Valence bonds for a Heisenberg magnet on a graph of six sites and seven bonds

Site i has spin sᵢ and spin vector Sᵢ (ħ = 1). Enclose the lowest level E₀ of total spin 0, for
  (a) H = S₁·S₂ + S₂·S₃ + 2S₂·S₄ + 2S₃·S₄ + S₃·S₅ + 2S₄·S₅ + S₅·S₆, with all spins 1/2
  (b) H = 2S₁·S₂ + S₂·S₃ + S₂·S₄ + 3S₃·S₄ + S₃·S₅ + S₄·S₅ + 2S₅·S₆, with all spins 1/2
  (c) H = 3S₁·S₂ + S₂·S₃ + S₂·S₄ + S₃·S₄ + S₃·S₅ + S₄·S₅ + 3S₅·S₆, with all spins 1/2
  (d) H = S₁·S₂ + 2S₂·S₃ + 2S₂·S₄ + 2S₃·S₄ + 2S₃·S₅ + 2S₄·S₅ + S₅·S₆, with all spins 1/2

(a) Let (i j) be the singlet ↑ᵢ↓ⱼ − ↓ᵢ↑ⱼ. A basis is a = (1 2)(3 4)(5 6), b = (1 6)(2 3)(4 5), c = (1 2)(3 6)(4 5), d = (1 4)(2 3)(5 6), e = (1 6)(2 5)(3 4). The operator Tᵢⱼ = ½ − 2Sᵢ·Sⱼ is 1 minus the swap, and crossed bonds reduce by (1 3)(2 4) = (1 2)(3 4) + (1 4)(2 3). It turns a, b, c, d, e into
  T₁₂: 2a, −c, 2c, −a, −a
  T₂₃: −d, 2b, −b, 2d, −b
  T₂₄: a + d, b + e, −a − b − d − e, a + d, b + e
  T₃₄: 2a, −e, −a, −a, 2e
  T₃₅: a + c, b + e, a + c, −a − b − c − e, b + e
  T₄₅: −c, 2b, 2c, −b, −b
  T₅₆: 2a, −d, −a, 2d, −a
Here H = 5/2 + K/2 with K = −T₁₂ − T₂₃ − 2T₂₄ − 2T₃₄ − T₃₅ − 2T₄₅ − T₅₆, and
  Ka = −11a + c − d
  Kb = −9b + c + d − e
  Kc = 4a + 3b − 7c + 2d + 2e
  Kd = 2a + 3b + c − 6d + e
  Ke = 2a − 7e

The characteristic polynomial is x⁵ + 40x⁴ + 622x³ + 4680x² + 16941x + 23400 = (x + 8)(x² + 14x + 39)(x² + 18x + 75). The factor x² + 18x + 75 first vanishes at −9 − √6 ≈ −11.45 and x² + 14x + 39 first vanishes at −7 − √10 ≈ −10.16. The lowest root is −9 − √6 ≈ −11.4495. Hence E₀ = −2 − √6/2 ≈ −3.2247. The best single pairing, (1 2)(3 4)(5 6), has −3, so resonance supplies about 7.0% of E₀.

(b) Here H = 11/4 + K/2 with K = −2T₁₂ − T₂₃ − T₂₄ − 3T₃₄ − T₃₅ − T₄₅ − 2T₅₆, and
  Ka = −16a
  Kb = −6b + 2c + 2d + e
  Kc = 5a + 2b − 7c + d + e
  Kd = 5a + 2b + c − 7d + e
  Ke = 4a − 8e

The characteristic polynomial is x⁵ + 44x⁴ + 732x³ + 5760x² + 21248x + 28672 = (x + 8)²(x + 16)(x² + 12x + 28). The factor x² + 12x + 28 first vanishes at −6 − 2√2 ≈ −8.83. The lowest root is −16. Hence E₀ = −21/4 = −5.25. The best single pairing, (1 2)(3 4)(5 6), has −21/4, and is exact.

(c) Here H = 11/4 + K/2 with K = −3T₁₂ − T₂₃ − T₂₄ − T₃₄ − T₃₅ − T₄₅ − 3T₅₆, and
  Ka = −16a
  Kb = −6b + 3c + 3d − e
  Kc = 4a + 2b − 9c + d + e
  Kd = 4a + 2b + c − 9d + e
  Ke = 6a − 4e

The characteristic polynomial is x⁵ + 44x⁴ + 720x³ + 5416x² + 18464x + 23040 = (x + 4)(x + 10)(x + 16)(x² + 14x + 36). The factor x² + 14x + 36 first vanishes at −7 − √13 ≈ −10.61. The lowest root is −16. Hence E₀ = −21/4 = −5.25. The best single pairing, (1 2)(3 4)(5 6), has −21/4, and is exact.

(d) Here H = 3 + K/2 with K = −T₁₂ − 2T₂₃ − 2T₂₄ − 2T₃₄ − 2T₃₅ − 2T₄₅ − T₅₆, and
  Ka = −12a
  Kb = −12b + c + d − 2e
  Kc = 3a + 4b − 8c + 2d + 2e
  Kd = 3a + 4b + 2c − 8d + 2e
  Ke = 2a − 8e

The characteristic polynomial is x⁵ + 48x⁴ + 900x³ + 8208x² + 36224x + 61440 = (x + 8)(x + 10)(x + 12)(x² + 18x + 64). The lowest root is −9 − √17 ≈ −13.1231. Hence E₀ = −3/2 − √17/2 ≈ −3.5616. The best single pairing, (1 6)(2 4)(3 5), has −3, so resonance supplies about 16% of E₀.